The one-dimensional exponential model of H₃⁺

Two electrons on a continuous line repel by w(r) = exp(−r/3), in atomic units. Fixed nuclei of charges 1, 1 and 1 at x = −2.5, 0 and 2.5 attract each with v(x) = −exp(−|x + 2.5|/3) − exp(−|x|/3) − exp(−|x − 2.5|/3). E is the lowest singlet. Nuclear repulsion is not included.

Bounds, including those on v, orbital energies and Onsager's cost, are rounded outwards (lower ones down, upper ones up). Gaps and the percentage recovered come from the printed numbers.

Cutting the line at ±9 with Neumann conditions can only lower E, and v ≥ −0.186 outside. With one or two electrons out there, their repulsion dropped and the rest bounded as below, the energy is at least −1.594 − 0.186 = −1.780 or −2 × 0.186 = −0.372. So a lower bound for |x| < 9 holds on the whole line, up to −1.780.

At the nuclei, v(0) = −exp(−5/6) − 1 − exp(−5/6) = −1.869 and v(2.5) = −exp(−5/3) − exp(−5/6) − 1 = −1.623. Inside the cuts, orbitals 1 to 3 have energies of at least −1.594, −1.306, −1.029. Dropping w gives E ≥ −2 × 1.594 = −3.188.

Onsager: w is positive definite, so the two electrons with countercharges 0.5, 0.8 and 0.5 at −2.5, 0 and 2.5 have energy ≥ 0, self-terms included. In place of their repulsion, v becomes −0.5 exp(−|x + 2.5|/3) − 0.2 exp(−|x|/3) − 0.5 exp(−|x − 2.5|/3), at a cost of ½(2 + 0.5² + 0.8² + 0.5²)w(0) + 0.8w(2.5) + 0.25w(5) ≤ 1.965. The new levels inside the cuts give E ≥ −2 × 0.568 − 1.965 = −3.101, recovering 15% of w's effect (about 0.566).

A preliminary trial state gives E ≤ −2.62. Bazley's inequality w ≥ P[P(w + c)⁻¹P]⁻¹P − c holds for any projection P and shift c > 0. If P keeps the orbital products with energy under the cutoff −2.62 + c, all others stay at or above −2.62, and a finite matrix gives the bound. For the orbitals (1,1) alone, ⟨w⟩ ≈ 0.649 would become 1/0.7603 − 0.7 ≈ 0.615 at c = 0.7. The cutoff −1.92 keeps nine singlets and gives −2.623. The best trial state's main configurations in the first eight orbitals have these uncertified weights.
orbitals | energy | in that matrix's lowest state | in the best trial state
(1,1) | −2 × 1.594 = −3.188 | 0.8194 | 0.8177
(1,3) | −1.594 − 1.029 = −2.623 | 0.0925 | 0.0934
(2,2) | −2 × 1.306 = −2.612 | 0.0880 | 0.0888
all others | – | 0.0001 | 0.0001

Rayleigh–Ritz with walls at ±9 gives upper bounds, and gaps are relative to w's effect, 0.566.
c | cutoff | Neumann states | lower | upper | gap | time
0.7 | −1.92 | 9 | −2.62209 | −2.62152 | 0.10% | 20 ms
1.5 | −1.12 | 25 | −2.62190 | −2.62161 | 0.051% | 20 ms
3 | 0.38 | 68 | −2.621804 | −2.621710 | 0.017% | 30 ms
10 | 7.38 | 259 | −2.6217661 | −2.6217565 | 0.0017% | 70 ms
So −2.6217661 ≤ E ≤ −2.6217565. The trial state has ⟨w⟩ ≈ 0.461 and largest natural occupations 1.816, 0.178, 0.006, under 0.001, with 0.54, 0.92 and 0.54 electrons nearest to x = −2.5, 0 and 2.5.

Moving the three nuclei gives:
spacings | nuclear repulsion | that plus E
1.5, 1.5 | 2w(1.5) + w(3) = 1.5809 | [−1.55329, −1.55328]
2, 2 | 2w(2) + w(4) = 1.2904 | [−1.57271, −1.57269]
2.5, 2.5 | 2w(2.5) + w(5) = 1.05807202 | [−1.5636941, −1.5636844]
3, 3 | 2w(3) + w(6) = 0.8711 | [−1.54273, −1.54272]
4, 4 | 2w(4) + w(8) = 0.5967 | [−1.49118, −1.49117]
So along this path the total has a local minimum between (1.5, 1.5) and (2.5, 2.5).